Ground-state energy in 9 dimensions of matter with the exponential repulsion exp(−6r)

Identical classical particles lie in 9 dimensions at mean density 1, with the pair energy v(r) = exp(−6r). Bound e₀, the infimum of the energy per particle e over all periodic configurations, with any cell and any number of particles in it.

Bounds are rounded outwards (lower ones down, upper ones up). Gaps come from the printed bounds, and shares of the slack are rounded so that they add up.

The potential is a mixture of Gaussians, v = ∫ exp(−τr²) dμ with dμ = 3 exp(−9/τ) dτ/√(πτ³). Each is positive and has a positive transform, so it contributes at least the larger of 0 and [(π/τ)^(9/2) − 1]/2. So split v at τ = π into the narrow part s and the wide part w, with ŵ(k) = ∫₀^π (π/τ)^(9/2) exp(−π²k²/τ) dμ. Poisson summation gives
e = b + ½ Σ n s(r) + ½ Σ m ŵ(k),
where n is the mean number of partners at distance r, m ≥ 0 is the Bragg intensity at |k| > 0 (1 for each reciprocal vector of a lattice), and transforms use exp(−2πik·x). Both sums are nonnegative, as in Onsager's argument, so e₀ ≥ b = [ŵ(0) − w(0)]/2 ≈ (0.0994666 − 0.0166815)/2, which rounds down to 0.0413925.

The lowest six of 8 crystals, with both sums taken over all shells and their tails bounded:
crystal | first two r (n) | ½ Σ n s | first two k (m) | ½ Σ m ŵ | e, at most
D₉⁺ | 1.414 (144), 1.5 (256) | 0.002344 | 1.414 (144), 1.5 (256) | 0.002243 | 0.045980
A₉⁺² | 1.344 (90), 1.503 (252) | 0.0027126 | 1.331 (90), 1.488 (90) | 0.0026216 | 0.046727
A₉⁺⁵ | 1.331 (90), 1.488 (90) | 0.002755 | 1.344 (90), 1.503 (252) | 0.002585 | 0.046733
D₉ | 1.309 (144), 1.852 (2034) | 0.004056 | 1.08 (18), 1.527 (144) | 0.004736 | 0.050185
D₉* | 1.08 (18), 1.527 (144) | 0.00514714 | 1.309 (144), 1.852 (2034) | 0.00383443 | 0.050375
A₉ | 1.244 (90), 1.76 (1260) | 0.004874 | 1.078 (20), 1.438 (90) | 0.005346 | 0.051613

The sums can't both be small. For any radial Schwartz function g, Σ n g(r) − Σ m ĝ(k) = ĝ(0) − g(0), so g ≤ s and ĝ ≥ −ŵ give Cohn and Kumar's bound e₀ ≥ b + [ĝ(0) − g(0)]/2. One shell, the same in r and k, satisfies this identity for every cubic in x = πr² times e⁻ˣ if 8x² − 78x + 143 = 0 and n = m = eˣ/((4/9)x − 1). The larger root is x = 7.302, so r = 1.5246 and n = 660.6. A cubic can thus gain at most (660.6/2)(5.757×10⁻⁶ + 5.538×10⁻⁶), which rounds up to 0.00374. With x = πr² and y = πk², the transform takes x, x², x³ times e⁻ˣ to 4.5 − y, 24.75 − 11y + y², 160.875 − 107.25y + 19.5y² − y³ times e⁻ʸ. So
g = (−0.00346 + 0.000214x + 0.000791x² − (8.17×10⁻⁵)x³) e⁻ˣ has
ĝ = (0.0039367625 − 0.000152675y − 0.00080215y² + (8.17×10⁻⁵)y³) e⁻ʸ.
Interval arithmetic proves both inequalities for this pair, which gains 0.00369838125: e₀ ≥ 0.04509.

Optimized polynomials, verified in the same way. Gaps are relative to the correlation energy, 0.01341, by which the upper bound undercuts the 0.05939 of uncorrelated particles. The shells (uncertified) are the first with a weight over 0.001 in the relaxed optimum, the cheapest n, m ≥ 0 that obey Poisson's formula to that degree. No configuration need have them.
degree | r (n) | k (m) | lower bound | gap | seconds
3 | 1.525 (661) | 1.525 (661) | 0.045123 | 6.4% | 0.07
7 | 1.474 (437), 2.114 (7732) | 1.474 (437), 2.114 (7732) | 0.045706 | 2.0% | 0.09
11 | 1.464 (402), 2.053 (5143) | 1.464 (402), 2.053 (5143) | 0.045818 | 1.2% | 0.1
19 | 1.461 (391), 2.032 (4417) | 1.461 (391), 2.032 (4417) | 0.045851 | 0.96% | 0.1
31 | 1.46 (390), 2.03 (4348) | 1.46 (390), 2.03 (4348) | 0.045853 | 0.95% | 0.3
So 0.045853 ≤ e₀ ≤ 0.045980.

On the D₉⁺ crystal, the slack n (s − g)/2 or m (ŵ + ĝ)/2 of the last g is shared as 29.0% at r = 1.414, 18.0% at r = 1.5, 1.8% at r = 2, 28.2% at k = 1.414, 17.6% at k = 1.5, 1.8% at k = 2 and 3.6% farther out.

With the g of degree 31, Σ n (s − g) is at most twice the gap of 0.000127 in any configuration at least as good as the best crystal here. For r ≤ 1.15, s − g ≥ 0.00014, so a particle averages at most 1.9 partners there, where an ideal gas has 12.